Which operators carry a lower bound: 5 electrons in 4 orbitals of CH₃CH₂···H···F with H1 1.21 Å from C2 and 1.33 Å from F

The reacting complex CH₃CH₂···H···F, with H1 1.21 Å from C2 and 1.33 Å from F, in a straight line. Its heavy atoms lie in the xy plane. We keep 5 electrons in 4 localized ROHF/cc-pVDZ orbitals of the doublet, and freeze the other 22. Filled in the mean field: 1 = p(F), 2 = σ(H1–C2). Half filled: 3 = pz(F). Empty: 4 = σ*(H1–C2).

Let a_p and b_p remove an up and a down electron from orbital p, and E_pq = a_p†a_q + b_p†b_q. Then H = Σ h_pq E_pq + ½ Σ (pq|rs) (E_pq E_rs − δ_qr E_ps) is defined by these rounded integrals, with h_pq = h_qp and (pq|rs) = (qp|rs) = (rs|pq). Any others are set to zero. That can drop small repulsion integrals, apart from their mean field, which we add to h. With that and the rounding, this H is only a model of the active space. Energies are in millihartree.
h11 = −3108, h22 = −2151, h33 = −3079, h44 = −1495, h12 = −106, h14 = 127, h24 = −237
(11|11) = 918, (11|22) = 311, (11|33) = 839, (11|44) = 383, (22|22) = 664, (22|33) = 289, (22|44) = 614, (33|33) = 947, (33|44) = 354, (44|44) = 627
(12|12) = 7, (13|13) = 46, (14|14) = 38, (24|24) = 151, (34|34) = 6
(11|12) = −7, (11|14) = −110, (11|24) = 86, (22|12) = 11, (22|14) = 53, (33|12) = −8, (33|14) = −103, (33|24) = 74, (44|12) = 17, (44|14) = 44, (44|24) = 30
(12|14) = 9, (12|24) = 24, (13|34) = −9, (14|24) = 3

E₀ is the lowest energy of this finite-basis H for 5 electrons with total spin 1/2. ⟨H⟩ is linear in the moments γ_pq = ⟨E_pq⟩ and Γ(pq|rs) = ⟨E_pq E_rs⟩ − δ_qr γ_ps, the spin-free one- and two-electron reduced density matrices (RDMs). As H is real, we can take the state to be real, with γ_pq = γ_qp and Γ(pq|rs) = Γ(rs|pq) = Γ(qp|sr). Minimizing ⟨H⟩ over all values of the moments that meet a chosen set of necessary conditions is a semidefinite program, and gives a lower bound (the variational 2-RDM method, or bootstrap).

Our operators are the excitations E_pq, the triplet excitations M_pq = √6 b_p†a_q, the singlet pairs S_pq = b_q a_p + b_p a_q, the triplet pairs T_pq = √6 a_q a_p, the hole pairs S† and T†, and c_p = √2 a_p and c†. The square roots only clear fractions. Averaging a state over all directions of its spin leaves γ and Γ unchanged, so we always do so, for trial states too. Then γ and Γ determine the averages of our operators' products, through ⟨a_p†a_q⟩ = γ_pq/2, ⟨a_p†b_r†b_s a_q⟩ = [2Γ(pq|rs) + Γ(ps|rq)]/6 and ⟨a_p†a_r†a_s a_q⟩ = [Γ(pq|rs) − Γ(ps|rq)]/6, and the same with a and b exchanged.

The N-representability conditions that we impose are:
- Sum rules, two for the number of electrons and one for the total spin: Σ γ_pp = 5, Σ_r Γ(pq|rr) = 4γ_pq and Σ Γ(pq|qp) = −4.
- The square O†O has ⟨O†O⟩ ≥ 0 for every real combination O of the operators in a chosen basis, so that their moment matrix ⟨A†B⟩ is positive semidefinite. It has a block for each type of operator, and the constant 1 counts as type E. Complete blocks give the P (S, T), Q (S†, T†) and G (E, M) conditions.

For a cubic operator O, the three-body terms cancel in the anticommutator {O†, O} = O†O + OO†, which we take as its square. So ⟨{O†, O}⟩ ≥ 0 is one more condition on the same moments (Erdahl). Cubic operators in the basis get blocks of their own, with entries ⟨{A†, B}⟩. The blocks Ec and Ma hold the products E_pq c_r (spin 1/2) and M_pq a_r (spin 3/2), and if complete they give the T2 condition. Sc and Ta hold S_pq c_r (spin 1/2) and T_pq a_r (spin 3/2), and give T1. Not all are independent, as S_pq c_r + S_qr c_p + S_rp c_q = 0.

This H is small enough to diagonalize, so we do that first. To make a trial state, we take the main kets of the exact lowest state, and optimize and round their amplitudes. This trial state, which we don't normalize, gives an upper bound. In its kets, pq creates the singlet pair a_p†b_q† + a_q†b_p†, pp creates a_p†b_p†, and a lone p creates a_p†.
ψ = 500|22 33 1⟩ − 171|11 33 2⟩ − 47|33 44 1⟩ − 32|14 33 2⟩ + 27|11 33 4⟩ − 5|22 33 4⟩ − 4|11 22 4⟩ − 4|24 33 1⟩ + 3|33 44 2⟩
Its energy is U ≈ −8609.654, and its correlation energy, counted from the determinant of its most occupied natural orbitals, is 20. The orbitals hold 1.11, 1.87, 2.00 and 0.02 electrons. By the gap we mean U minus the lower bound, and by a gain or loss a rise or fall of the lower bound. We also use E₀ to judge our progress and decide when to stop.

With every linear and quadratic operator in the basis the gap is 1.163, and we keep those throughout. We start with all 116 cubic operators as well. The bound is then −8609.701, and the gap is 0.047. The question is which of our operators the bound needs, if we let the gap grow to a limit of about 0.77. Choices are made before rounding, and ties or very near ties are broken arbitrarily. Gains, losses and computed bounds follow from the rounded gaps, so a very small gain or loss shows as zero. Moments, matrix entries, weights and other diagnostics are each rounded from unrounded values, so they can disagree in the last digits, or show as zero when small. Numbers are computed in floating point unless they are called proved. Proved bounds are rounded outwards, and the windows between them come from the printed numbers, as do percentages. By the minimizer we mean the optimal moments, taken near their analytic centre if they aren't unique.

block | operators | gap without it | gap with no other cubic block
Ec | 64 | 0.075 | 0.101
Ma | 24 | 0.076 | 0.565
Sc | 24 | 0.050 | 0.220
Ta | 4 | 0.047 | 0.989

To make the search smaller, we first try removing each whole block, largest first, and do so unless the total loss would be too great. That removes blocks Ec, Ma and Ta, which leaves a gap of 0.220. We then try removing each operator in turn, and drop S12c3, S13c2, S13c4, S23c1, S23c4, S24c1, S33c1, S34c1 and S34c2, which add little. That leaves a gap of 0.220. From here we remove one operator at a time. Removing an operator is like adding an infinite ε to its diagonal entry in the moment matrix. As ε grows, the bound falls at the rate Z, the operator's diagonal entry in the certificate's Gram matrix. But Z shrinks as other operators take over, at first over the range r = −Z/(dZ/dε). So Zr is a rough guide to the loss. It is usually too low, and far too low if the others can't take over fully. One extra solve gives Z and r for every operator, from the interior-point solver's Hessian on the central path at a barrier weight of gap/200. The first time, we try every removal by solving again. After that we try the four with the least Zr, five at random, and those that lost least when last tried. We take the one that loses least, and the tables show it with a random sample of the others that we tried.

With 15 operators left, the gap is 0.220. We try 15 removals, and show 6.
operator | Z | r | Zr | loss
S11c3 | 0.015 | 0.16 | 0.002 | 0.002
S11c4 | 0.51 | 0.0089 | 0.005 | 0.006
S12c4 | 24 | 0.00033 | 0.008 | 0.123
S33c2 | 0.0011 | 4.0 | 0.004 | 0.006
S33c4 | 0.054 | 0.047 | 0.003 | 0.003
S44c1 | 4.5 | 0.036 | 0.16 | 0.226
We remove S11c3, which takes three electrons from p(F) and pz(F).

With 14 operators left, the gap is 0.222. We try 8 removals, and show 6.
operator | Z | r | Zr | loss
S11c2 | 0.65 | 0.057 | 0.037 | 0.111
S11c4 | 0.51 | 0.0092 | 0.005 | 0.006
S14c2 | 56 | 0.00056 | 0.031 | 0.107
S33c4 | 0.053 | 0.046 | 0.002 | 0.003
S44c2 | 40 | 0.0038 | 0.15 | 0.251
S44c3 | 0.80 | 0.0078 | 0.006 | 0.011
We remove S33c4, which takes three electrons from pz(F) and σ*(H1–C2). That makes S24c3 matter more: its loss rises from 0.037 to 0.052.
The new minimizer has Γ(22|44) = 0.0062 (0.0068 in ψ). For A = S22c4, B = S12c4, C = S44c2 and D = S33c4,
⟨{A†, A}⟩ = 8 − 8γ22 − 4γ44 + 4Γ(22|22) + 4Γ(22|44) = 0.010028
⟨{A†, B}⟩ = −4γ12 + 4Γ(12|22) + 2Γ(12|44) = −0.00820, ⟨{B†, B}⟩ = 4 − 2γ11 − 2γ22 − 2γ44 + 2Γ(11|22) + Γ(11|44) + 2Γ(12|21) + Γ(22|44) = 0.0103
⟨{A†, C}⟩ = 4γ24 − 4Γ(22|24) − 4Γ(24|44) = −0.06374, ⟨{B†, C}⟩ = 2γ14 − 2Γ(12|24) − 2Γ(14|22) − 2Γ(14|44) = 0.04591, ⟨{C†, C}⟩ = 8 − 4γ22 − 8γ44 + 4Γ(22|44) + 4Γ(44|44) = 0.4179
⟨{A†, D}⟩ = 4Γ(23|23) = 0.00024, ⟨{B†, D}⟩ = 4Γ(13|23) = 0.0041, ⟨{C†, D}⟩ = −4Γ(23|43) = 0.0130, ⟨{D†, D}⟩ = 8 − 8γ33 − 4γ44 + 4Γ(33|33) + 4Γ(33|44) = 0.087
So O = A + 0.2B + 0.13C − 0.03D has ⟨{O†, O}⟩ = −0.000049, against 0.00044 in ψ.

With 13 operators left, the gap is 0.225. We try 7 removals.
operator | Z | r | Zr | loss
S11c4 | 0.49 | 0.0094 | 0.005 | 0.006
S12c4 | 19 | 0.00053 | 0.010 | 0.189
S14c3 | 0.92 | 0.019 | 0.017 | 0.023
S22c3 | 0.090 | 1.1 | 0.10 | 0.052
S33c2 | 0.0013 | 4.2 | 0.005 | 0.008
S44c2 | 39 | 0.0035 | 0.14 | 0.248
S44c3 | 0.70 | 0.0077 | 0.005 | 0.009
We remove S11c4, which takes three electrons from p(F) and σ*(H1–C2).
The new minimizer has γ11 = 1.110 (1.105 in ψ). For A = S12c4, B = S11c4, C = S44c2 and D = S22c1,
⟨{A†, A}⟩ = 4 − 2γ11 − 2γ22 − 2γ44 + 2Γ(11|22) + Γ(11|44) + 2Γ(12|21) + Γ(22|44) = 0.01005
⟨{A†, B}⟩ = −4γ12 + 4Γ(11|12) + 2Γ(12|44) = 0.00593, ⟨{B†, B}⟩ = 8 − 8γ11 − 4γ44 + 4Γ(11|11) + 4Γ(11|44) = 0.0236
⟨{A†, C}⟩ = 2γ14 − 2Γ(12|24) − 2Γ(14|22) − 2Γ(14|44) = 0.0460, ⟨{B†, C}⟩ = −4Γ(12|14) = 0.0126, ⟨{C†, C}⟩ = 8 − 4γ22 − 8γ44 + 4Γ(22|44) + 4Γ(44|44) = 0.418
⟨{A†, D}⟩ = 2γ24 + 2Γ(12|41) − 2Γ(22|24) = 0.1450, ⟨{B†, D}⟩ = −4Γ(12|42) = 0.187, ⟨{C†, D}⟩ = −4Γ(14|24) = 0.126, ⟨{D†, D}⟩ = 8 − 4γ11 − 8γ22 + 4Γ(11|22) + 4Γ(22|22) = 3.552
So O = A + 0.2B − 0.1C − 0.046D has ⟨{O†, O}⟩ = −0.00026, against 0.00012 in ψ.

With 12 operators left, the gap is 0.231. We try 7 removals, and show 6.
operator | Z | r | Zr | loss
S12c4 | 18 | 0.00067 | 0.012 | 0.184
S14c3 | 0.95 | 0.020 | 0.019 | 0.025
S22c1 | 0.52 | 0.50 | 0.26 | 0.275
S33c2 | 0.0013 | 4.3 | 0.006 | 0.008
S44c2 | 40 | 0.0038 | 0.15 | 0.274
S44c3 | 0.64 | 0.0081 | 0.005 | 0.009
We remove S33c2, which takes three electrons from σ(H1–C2) and pz(F).

With 11 operators left, the gap is 0.239. We try 6 removals, and show 5.
operator | Z | r | Zr | loss
S11c2 | 0.66 | 0.069 | 0.046 | 0.131
S14c3 | 0.90 | 0.020 | 0.018 | 0.025
S22c3 | 0.087 | 1.2 | 0.10 | 0.078
S24c3 | 120 | 0.00078 | 0.094 | 0.078
S44c3 | 0.65 | 0.0090 | 0.006 | 0.011
We remove S44c3, which takes three electrons from pz(F) and σ*(H1–C2).
The new minimizer has Γ(33|44) = 0.045 (0.049 in ψ) and γ24 = 0.0206 (0.0221 in ψ; coefficient −474 in ⟨H⟩, counting every term with this moment). For A = S24c3, B = S44c3 and C = S22c3,
⟨{A†, A}⟩ = 4 − 2γ22 − 2γ33 − 2γ44 + Γ(22|33) + 2Γ(22|44) + 2Γ(24|42) + Γ(33|44) = 0.00410
⟨{A†, B}⟩ = −4γ24 + 2Γ(24|33) + 4Γ(24|44) = −0.01318, ⟨{B†, B}⟩ = 8 − 4γ33 − 8γ44 + 4Γ(33|44) + 4Γ(44|44) = 0.0716
⟨{A†, C}⟩ = −4γ24 + 4Γ(22|24) + 2Γ(24|33) = 0.1627, ⟨{B†, C}⟩ = 4Γ(24|24) = −0.677, ⟨{C†, C}⟩ = 8 − 8γ22 − 4γ33 + 4Γ(22|22) + 4Γ(22|33) = 7.03
So O = A − 0.4B − 0.06C has ⟨{O†, O}⟩ = −0.00061, against 0.00011 in ψ.

With 10 operators left, the gap is 0.250. We try 7 removals.
operator | Z | r | Zr | loss
S11c2 | 0.59 | 0.11 | 0.065 | 0.158
S12c4 | 12 | 0.0019 | 0.023 | 0.187
S14c2 | 36 | 0.0023 | 0.083 | 0.101
S14c3 | 1.3 | 0.025 | 0.033 | 0.055
S22c3 | 0.066 | 2.9 | 0.19 | 0.067
S24c3 | 152 | 0.0018 | 0.27 | 0.067
S44c2 | 39 | 0.0043 | 0.17 | 0.276
We remove S14c3, which takes three electrons from p(F), pz(F) and σ*(H1–C2).
The new minimizer has Γ(33|44) = 0.043 (0.049 in ψ). For A = S24c3, B = S14c3 and C = S22c3,
⟨{A†, A}⟩ = 4 − 2γ22 − 2γ33 − 2γ44 + Γ(22|33) + 2Γ(22|44) + 2Γ(24|42) + Γ(33|44) = 0.00380
⟨{A†, B}⟩ = −2γ12 + Γ(12|33) + 2Γ(12|44) + 2Γ(14|42) = −0.0087, ⟨{B†, B}⟩ = 4 − 2γ11 − 2γ33 − 2γ44 + Γ(11|33) + 2Γ(11|44) + 2Γ(14|41) + Γ(33|44) = 0.047
⟨{A†, C}⟩ = −4γ24 + 4Γ(22|24) + 2Γ(24|33) = 0.164, ⟨{B†, C}⟩ = 4Γ(12|42) = −0.18, ⟨{C†, C}⟩ = 8 − 8γ22 − 4γ33 + 4Γ(22|22) + 4Γ(22|33) = 7.03
So O = A + 0.1B − 0.02C has ⟨{O†, O}⟩ = −0.00050, against 0.000044 in ψ.

With 9 operators left, the gap is 0.305. We try 7 removals.
operator | Z | r | Zr | loss
S11c2 | 0.68 | 0.082 | 0.056 | 0.157
S12c4 | 32 | 0.00025 | 0.008 | 0.165
S14c2 | 63 | 0.00044 | 0.028 | 0.107
S22c3 | 0.044 | 0.62 | 0.027 | 0.012
S24c3 | 81 | 0.00037 | 0.030 | 0.012
S44c1 | 4.2 | 0.053 | 0.22 | 0.250
S44c2 | 37 | 0.0056 | 0.21 | 0.279
We remove S22c3, which takes three electrons from σ(H1–C2) and pz(F).
The new minimizer has Γ(33|44) = 0.042 (0.049 in ψ). For A = S24c3 and B = S22c3,
⟨{A†, A}⟩ = 4 − 2γ22 − 2γ33 − 2γ44 + Γ(22|33) + 2Γ(22|44) + 2Γ(24|42) + Γ(33|44) = 0.00360
⟨{A†, B}⟩ = −4γ24 + 4Γ(22|24) + 2Γ(24|33) = 0.1647, ⟨{B†, B}⟩ = 8 − 8γ22 − 4γ33 + 4Γ(22|22) + 4Γ(22|33) = 7.03
So O = A − 0.023B has ⟨{O†, O}⟩ = −0.00026, against 0.00024 in ψ.

Next we remove S24c3, which leaves a gap of 0.317.

With 7 operators left, the gap is 0.317. We try 7 removals, and show 5.
operator | Z | r | Zr | loss
S14c2 | 99 | 0.00025 | 0.025 | 0.118
S22c1 | 0.62 | 0.69 | 0.43 | 0.288
S22c4 | 64 | 0.010 | 0.64 | 0.440
S44c1 | 4.0 | 0.069 | 0.28 | 0.247
S44c2 | 36 | 0.0073 | 0.26 | 0.279
We remove S14c2, which takes three electrons from p(F), σ(H1–C2) and σ*(H1–C2).
The new minimizer has γ11 = 1.111 (1.105 in ψ) and Γ(14|41) = −0.0066 (−0.0041 in ψ; coefficient 38 in ⟨H⟩). For A = S14c2, B = S44c2 and C = S22c1,
⟨{A†, A}⟩ = 4 − 2γ11 − 2γ22 − 2γ44 + Γ(11|22) + 2Γ(11|44) + 2Γ(14|41) + Γ(22|44) = 0.0221
⟨{A†, B}⟩ = −4γ14 + 2Γ(14|22) + 4Γ(14|44) = −0.077, ⟨{B†, B}⟩ = 8 − 4γ22 − 8γ44 + 4Γ(22|44) + 4Γ(44|44) = 0.42
⟨{A†, C}⟩ = 2γ24 − 2Γ(11|24) − 2Γ(12|41) − 2Γ(22|24) = −0.234, ⟨{B†, C}⟩ = −4Γ(14|24) = 0.13, ⟨{C†, C}⟩ = 8 − 4γ11 − 8γ22 + 4Γ(11|22) + 4Γ(22|22) = 3.56
So O = A + 0.2B + 0.06C has ⟨{O†, O}⟩ = −0.0040, against 0.00081 in ψ.

With 6 operators left, the gap is 0.435. We try 6 removals.
operator | Z | r | Zr | loss
S11c2 | 1.0 | 0.15 | 0.15 | 0.148
S12c4 | 15 | 0.022 | 0.33 | 0.256
S22c1 | 0.37 | 0.84 | 0.31 | 0.173
S22c4 | 52 | 0.015 | 0.78 | 0.472
S44c1 | 2.3 | 0.062 | 0.14 | 0.142
S44c2 | 21 | 0.0091 | 0.19 | 0.165
We remove S44c1, which takes three electrons from p(F) and σ*(H1–C2).
The new minimizer has γ11 = 1.117 (1.105 in ψ) and Γ(14|14) = −0.008 (−0.004 in ψ; coefficient 38 in ⟨H⟩). For A = S44c2, B = S11c2, C = S44c1 and D = S22c1,
⟨{A†, A}⟩ = 8 − 4γ22 − 8γ44 + 4Γ(22|44) + 4Γ(44|44) = 0.420
⟨{A†, B}⟩ = 4Γ(14|14) = −0.032, ⟨{B†, B}⟩ = 8 − 8γ11 − 4γ22 + 4Γ(11|11) + 4Γ(11|22) = 0.469
⟨{A†, C}⟩ = −4γ12 + 4Γ(12|44) = −1.215, ⟨{B†, C}⟩ = −4Γ(14|24) = 0.123, ⟨{C†, C}⟩ = 8 − 4γ11 − 8γ44 + 4Γ(11|44) + 4Γ(44|44) = 3.553
⟨{A†, D}⟩ = −4Γ(14|24) = 0.123, ⟨{B†, D}⟩ = 4γ12 − 4Γ(11|12) − 4Γ(12|22) = −1.209, ⟨{C†, D}⟩ = 4Γ(24|24) = −0.697, ⟨{D†, D}⟩ = 8 − 4γ11 − 8γ22 + 4Γ(11|22) + 4Γ(22|22) = 3.57
So O = A + 0.4B + 0.36C + 0.18D has ⟨{O†, O}⟩ = −0.014, against 0.0010 in ψ.

With 5 operators left, the gap is 0.577. We try 5 removals.
operator | Z | r | Zr | loss
S11c2 | 0.14 | 0.067 | 0.009 | 0.012
S12c4 | 18 | 0.028 | 0.50 | 0.270
S22c1 | 0.10 | 0.47 | 0.047 | 0.089
S22c4 | 52 | 0.027 | 1.4 | 0.495
S44c2 | 1.7 | 0.20 | 0.34 | 0.498
We remove S11c2, which takes three electrons from p(F) and σ(H1–C2).
The new minimizer has γ11 = 1.118 (1.105 in ψ) and Γ(12|21) = −0.991 (−0.985 in ψ; coefficient 7 in ⟨H⟩). For A = S12c4, B = S44c2, C = S22c1 and D = S11c2,
⟨{A†, A}⟩ = 4 − 2γ11 − 2γ22 − 2γ44 + 2Γ(11|22) + Γ(11|44) + 2Γ(12|21) + Γ(22|44) = 0.01060
⟨{A†, B}⟩ = 2γ14 − 2Γ(12|24) − 2Γ(14|22) − 2Γ(14|44) = 0.04710, ⟨{B†, B}⟩ = 8 − 4γ22 − 8γ44 + 4Γ(22|44) + 4Γ(44|44) = 0.419
⟨{A†, C}⟩ = 2γ24 + 2Γ(12|41) − 2Γ(22|24) = 0.1509, ⟨{B†, C}⟩ = −4Γ(14|24) = 0.124, ⟨{C†, C}⟩ = 8 − 4γ11 − 8γ22 + 4Γ(11|22) + 4Γ(22|22) = 3.574
⟨{A†, D}⟩ = 2γ14 − 2Γ(11|14) + 2Γ(12|24) = −0.0465, ⟨{B†, D}⟩ = 4Γ(14|14) = −0.034, ⟨{C†, D}⟩ = 4γ12 − 4Γ(11|12) − 4Γ(12|22) = −1.207, ⟨{D†, D}⟩ = 8 − 8γ11 − 4γ22 + 4Γ(11|11) + 4Γ(11|22) = 0.478
So O = A − 0.1B − 0.06C − 0.054D has ⟨{O†, O}⟩ = −0.00016, against 0.00029 in ψ.

We stop at four operators, the fewest that we set out to keep. The cheapest further removal, of S22c1, would leave a gap of 0.750. We end with these 4 cubic operators, for which the bound is −8610.243 and the gap is 0.589:
Block Sc: S12c4, S22c1, S22c4, S44c2

Losses don't add. Two operators that can stand in for each other lose more together than the sum, and two that need each other lose less. We try all 6 pairs that share an orbital or a block. These are the three that lose most relative to the sum and the two that lose least:
A | B | without A | without B | without both
S12c4 | S22c1 | 0.268 | 0.161 | 0.276
S12c4 | S22c4 | 0.268 | 0.483 | 0.574
S22c1 | S22c4 | 0.161 | 0.483 | 0.573
S22c1 | S44c2 | 0.161 | 0.487 | 0.499
S22c4 | S44c2 | 0.483 | 0.487 | 0.570

For comparison, a greedy search upwards from no cubic operators picks these, with the gap after each: M41a4 → 0.920; S12c4, S22c4 and S44c1 → 0.673.

The dual solution is a certificate: it writes ⟨H⟩ as the bound plus nonnegative terms, such as weighted squares. A term's slack is its value in ψ, so the slacks add up to the gap and show where the bound, or ψ, falls short. In a tight certificate, an operator's square can therefore have a large weight only if the operator nearly annihilates ψ. A certificate's split into squares isn't unique, so squares that we quote in different places can come from different splits.

The sum-of-squares certificate for the conditions that we chose, rounded to rational numbers and verified in exact arithmetic, proves E₀ ≥ −8610.243. These are some of its main squares:
weight | operator | slack
225 | M24 + 0.29 M14 − 0.1 M42 + 0.08 M11 + … | 0.18
189 | S24† + 0.33 S14† + 0.17 S12† − 0.06 S22† + … | 0.02
181 | E22 + 0.98 E44 + 0.69 E14 − 2.01 + … | 0.19
36 | S44 + 0.25 S11 − 0.18 S12 + 0.13 S22 + … | 0.03
49 | S22c4 − 0.35 S12c4 + 0.18 S44c2 + … | 0.02
12 | S12c4 − 0.1 S44c2 − 0.04 S22c1 | 0.002
To see why S44 and S22 go together, note that S44|33 44 1⟩ = S22|22 33 1⟩. These kets have amplitudes −47 and 500 in ψ, so they cancel in S44 + 0.094 S22. Its square averages to 0.00013 in ψ, against 0.031 for S44 alone.
Since S22c4 takes an electron from the nearly empty σ*(H1–C2), and its adjoint puts an electron into the nearly full σ(H1–C2), both nearly annihilate ψ, and its square averages to only 0.011 there.
Note that S12c4|14 33 2⟩ = −0.5 S22c1|22 33 1⟩ and S12c4|24 33 1⟩ = −0.5 S22c1|22 33 1⟩. In ψ, |14 33 2⟩, |24 33 1⟩ and |22 33 1⟩ have amplitudes −32, −4 and 500, so they cancel in S12c4 − 0.036 S22c1. Its square averages to 0.0039 in ψ, against 0.0092 for S12c4 alone.

With the trial state, we have proved −8610.243 ≤ E₀ ≤ −8609.654, a window of 0.589, or 2.9% of ψ's correlation energy. Our earlier diagonalization gave E₀ ≈ −8609.677, so the lower bound is off by 0.566 and the upper by 0.023.